Cutting a ring of 13 sites into fragments: lower bounds in the Hubbard model

The 13 sites have one orbital each, and the 13 bonds are 1–2–…–13 and 1–13. The Hamiltonian is H = −t Σ hᵢⱼ + U Σ nᵢ↑nᵢ↓, where hᵢⱼ = Σσ (c†ᵢσ cⱼσ + h.c.) hops along a bond. Here t = 1 and U = 6, so energies are in units of t.

We bound E₀, the lowest energy of this finite lattice model with 13 electrons, using interacting pieces of at most four sites.

Bounds are rounded outwards (lower ones down, upper ones up). Gaps and percentages come from the printed numbers.

From above, the best determinant found gives −3.916 and a matrix-product state of bond dimension 200 gives E₀ ≤ −5.383, with a hopping energy of −9.86. For a lower bound, put xᵢ = nᵢ − 1 and qᵢ = xᵢ²/2. Since Σxᵢ = 0, the on-site terms equal 6Σqᵢ, and any multiple μΣxᵢ can be subtracted. If H is cut into pieces, E₀ is at least the sum of their lowest eigenvalues, each taken over all electron numbers N and spins S (Anderson's bound).

Start with the stars (a site and its neighbours). Each term is shared equally among those of the 13 pieces that contain it. Here μ = 0. Like pieces share a row.

piece | how many | N, S | energy ≥
−(1/2)(h₁₂ + h₂₃) + 2(q₁ + q₂ + q₃) | 13 | 3, 1/2 | −0.6181

So E₀ ≥ −13×0.6181 = −8.0353. The pieces' ground states disagree: ⟨q₁⟩ is 0.057 in {1, 2, 3} but 0.100 in {1, 2, 13} (the symmetry-averaged trial state has 0.057). Moving a little of a term to the piece where it contributes the higher energy raises the sum.

The next table tunes the shares, then adds a free-electron piece that spans the whole graph (its minimum is −Σ|one-electron levels|), and then lets overlapping pieces trade terms Sᵢ·Sⱼ, xᵢxⱼ and longer hops that cancel in the sum. Each entry has its own tuned μ.

pieces | how many | sites in each | equal | tuned | free piece | trades | gap/hopping energy | seconds
bonds | 13 | 2 | −13.01 | −13.01 | −12.02 | −12.02 | 67% | 0.06
stars | 13 | 3 | −8.04 | −6.96 | −6.96 | −6.96 | 16% | 0.1
connected sets of four | 13 | 4 | −7.78 | −6.40 | −6.40 | −6.28 | 9.1% | 0.2

For the connected sets of four, the three steps remove 58%, 0% and 5% of the equal shares' gap.

Here is a whole certificate on the connected sets of four, with the shares from the column “trades” rounded. Here μ = −0.04. Copies are images under the symmetries of H. A piece's slack is its mean in the symmetry-averaged trial state less its bound.

piece | copies | N, S | energy ≥ | slack
−0.27(h₁₂ + h₃₄) + 0.01(h₁₃ + h₂₄) − 0.04h₁₄ − 0.42h₂₃ − 0.03(q₁ + q₄) + 3.03(q₂ + q₃) + 0.01(x₂ + x₃) − 0.23(x₁x₂ + x₃x₄) + 0.46x₂x₃ − 0.03(S₁·S₂ + S₃·S₄) + 0.06S₂·S₃ | 13 | 4, 0 | −0.427 | 0.047
−0.04(h₁₂ + h₁,₁₃ + h₂₃ + h₃₄ + h₄₅ + h₅₆ + h₆₇ + h₇₈ + h₈₉ + h₉,₁₀ + h₁₀,₁₁ + h₁₁,₁₂ + h₁₂,₁₃) − 0.02(h₁₃ + h₁,₁₂ + h₂₄ + h₂,₁₃ + h₃₅ + h₄₆ + h₅₇ + h₆₈ + h₇₉ + h₈,₁₀ + h₉,₁₁ + h₁₀,₁₂ + h₁₁,₁₃) + 0.04(h₁₄ + h₁,₁₁ + h₂₅ + h₂,₁₂ + h₃₆ + h₃,₁₃ + h₄₇ + h₅₈ + h₆₉ + h₇,₁₀ + h₈,₁₁ + h₉,₁₂ + h₁₀,₁₃) + 0.02(x₁ + x₂ + x₃ + x₄ + x₅ + x₆ + x₇ + x₈ + x₉ + x₁₀ + x₁₁ + x₁₂ + x₁₃) | 1 | free | −0.912 | 0.473

So E₀ ≥ −13×0.427 − 0.912 = −6.463. The slacks of all copies add up to 1.084, which is this certificate's gap up to rounding, and 56% of that lies in the piece on {1, 2, 3, 4} and its images. The best entry in the table of all the cuts gives −6.28 ≤ E₀ ≤ −5.383.